12 repelling beads joined by 11 springs into a tree

Classical beads a to l move in three dimensions. Each of the springs ab, bc, bl, cd, cf, ch, ci, cj, ck, de, fg has the energy r²/2, and each of the 66 pairs of beads adds 1/r, r being their distance. Springs can cross. Enclose the lowest energy E₀.

Bounds are rounded outwards (lower ones down, upper ones up), the best c down, and energies in other dimensions up. Unless stated otherwise, gaps come from the printed bounds.

For any w > 0, 1/r ≥ m(w) − wr²/2 with m = (3/2)w^(1/3), and equality at w = 1/r³. Giving each pair a weight w leaves Σ m(w) plus a quadratic form in the positions, with the matrix Ω = L − L(w), where L is the springs' graph Laplacian and L(w) that of the weights. So Ω ⪰ 0 proves E₀ ≥ Σ m(w).

Equal weights. The degrees are 1, 3, 7, 2, 1, 2, 1, 1, 1, 1, 1, 1, and det(λ − L) = λ(λ − 1)⁴(λ² − 3λ + 1)(λ⁵ − 15λ⁴ + 70λ³ − 123λ² + 71λ − 12). Its lowest nonzero root, 0.2999, must cover the eigenvalue 12w of L(w), so w = 0.02499 (rounded down) and E₀ ≥ 28.94.

Paths. There are 11, 26, 24, 5 pairs at graph distances D = 1, 2, 3, 4. Try w = c/D³. By Cauchy–Schwarz a pair's r² is at most D times the sum of r² along a shortest path, so it loads each spring there by c/D², shared equally among such paths. The loads, divided by c, are
bc: 1 + 8/4 + 14/9 + 4/16 = 4.8056
cd cf: 1 + 7/4 + 9/9 + 3/16 = 3.9375
ch ci cj ck: 1 + 6/4 + 4/9 = 2.9444
ab bl: 1 + 2/4 + 6/9 + 2/16 = 2.2917
de fg: 1 + 1/4 + 6/9 + 3/16 = 2.1042
Loads up to 1 keep Ω ⪰ 0, so c ≈ 0.2081. The unrounded c gives m ≈ 0.8889, 0.4444, 0.2963, 0.2222 and E₀ ≥ 29.55. Testing Ω directly allows c = 0.3324, for 34.54.

Free weights. E is convex in the Gram matrix of the beads, so its minimum in 11 dimensions is easy to find, and its unrounded distances give the best w, here rounded down.
pairs | D | r | w | m | r in 3D
ab bl | 1 | 1.303 | 0.452 | 1.1512 | 1.31
bc | 1 | 2.037 | 0.118 | 0.7357 | 2.11
cd cf | 1 | 1.784 | 0.175 | 0.8390 | 1.83
ch ci cj ck | 1 | 1.443 | 0.333 | 1.0397 | 1.35–1.46
de fg | 1 | 1.252 | 0.51 | 1.1984 | 1.26
ac cl | 2 | 3.134 | 0.0324 | 0.4782 | 3.22
al | 2 | 1.727 | 0.194 | 0.8683 | 1.69
bd bf | 2 | 3.175 | 0.0312 | 0.4722 | 3.42
bh bi bj bk | 2 | 2.666 | 0.0527 | 0.5624 | 2.22–3.42
ce cg | 2 | 3.036 | 0.0357 | 0.4939 | 3.09
df | 2 | 2.820 | 0.0446 | 0.5319 | 2.87
dh di dj dk fh fi fj fk | 2 | 2.414 | 0.071 | 0.6211 | 2.01–3.17
hi hj hk ij ik jk | 2 | 2.185 | 0.0958 | 0.6864 | 1.80–2.62
ad af dl fl | 3 | 4.134 | 0.0141 | 0.3624 | 4.13–4.68
ah ai aj ak hl il jl kl | 3 | 3.632 | 0.0208 | 0.4125 | 2.99–4.47
be bg | 3 | 4.260 | 0.0129 | 0.3518 | 4.54
dg ef | 3 | 3.888 | 0.017 | 0.3857 | 3.94
eh ei ej ek gh gi gj gk | 3 | 3.495 | 0.0234 | 0.4290 | 3.08–4.41
ae ag el gl | 4 | 5.113 | 0.00748 | 0.2934 | 5.06–5.81
eg | 4 | 4.804 | 0.00901 | 0.3121 | 4.85
Ω has the diagonal 0.195, 1.679, 5.064, 0.91, 0.307, 0.91, 0.307, 0.097, 0.097, 0.097, 0.097, 0.195, and exact elimination finds only the positive pivots 0.195, 0.141, 0.616, 0.574, 0.002, 0.161, 0.0007, 0.0006, 0.0005, 0.0005, 0.0004. So E₀ ≥ 38.03. Weights of 14 digits (0.01 s) give 38.05, and with the best of 150 descents in 3D,
38.05 ≤ E₀ ≤ 38.65.

Relative to the upper bound, the gap is 25% with equal weights, 24% with paths, 11% with the best c and 1.6% with free weights. The relaxed optimum spans 7 dimensions (numerically), with Σx² = 26.3, 15.5, 4.84, 2.39, 2.39, 2.39, 1.49 along its principal axes. The trial has Σx² = 32.1, 19.2, 6.54. Of the gap, from unrounded values, 0.1% is the quadratic form Ω, and the tangents lose 99.9%, led by the rows of dh (32.7%), hi (18.5%) and eh (14.3%). The best energies found in 1D (51.03) and in 2D (39.81) obey the same bound.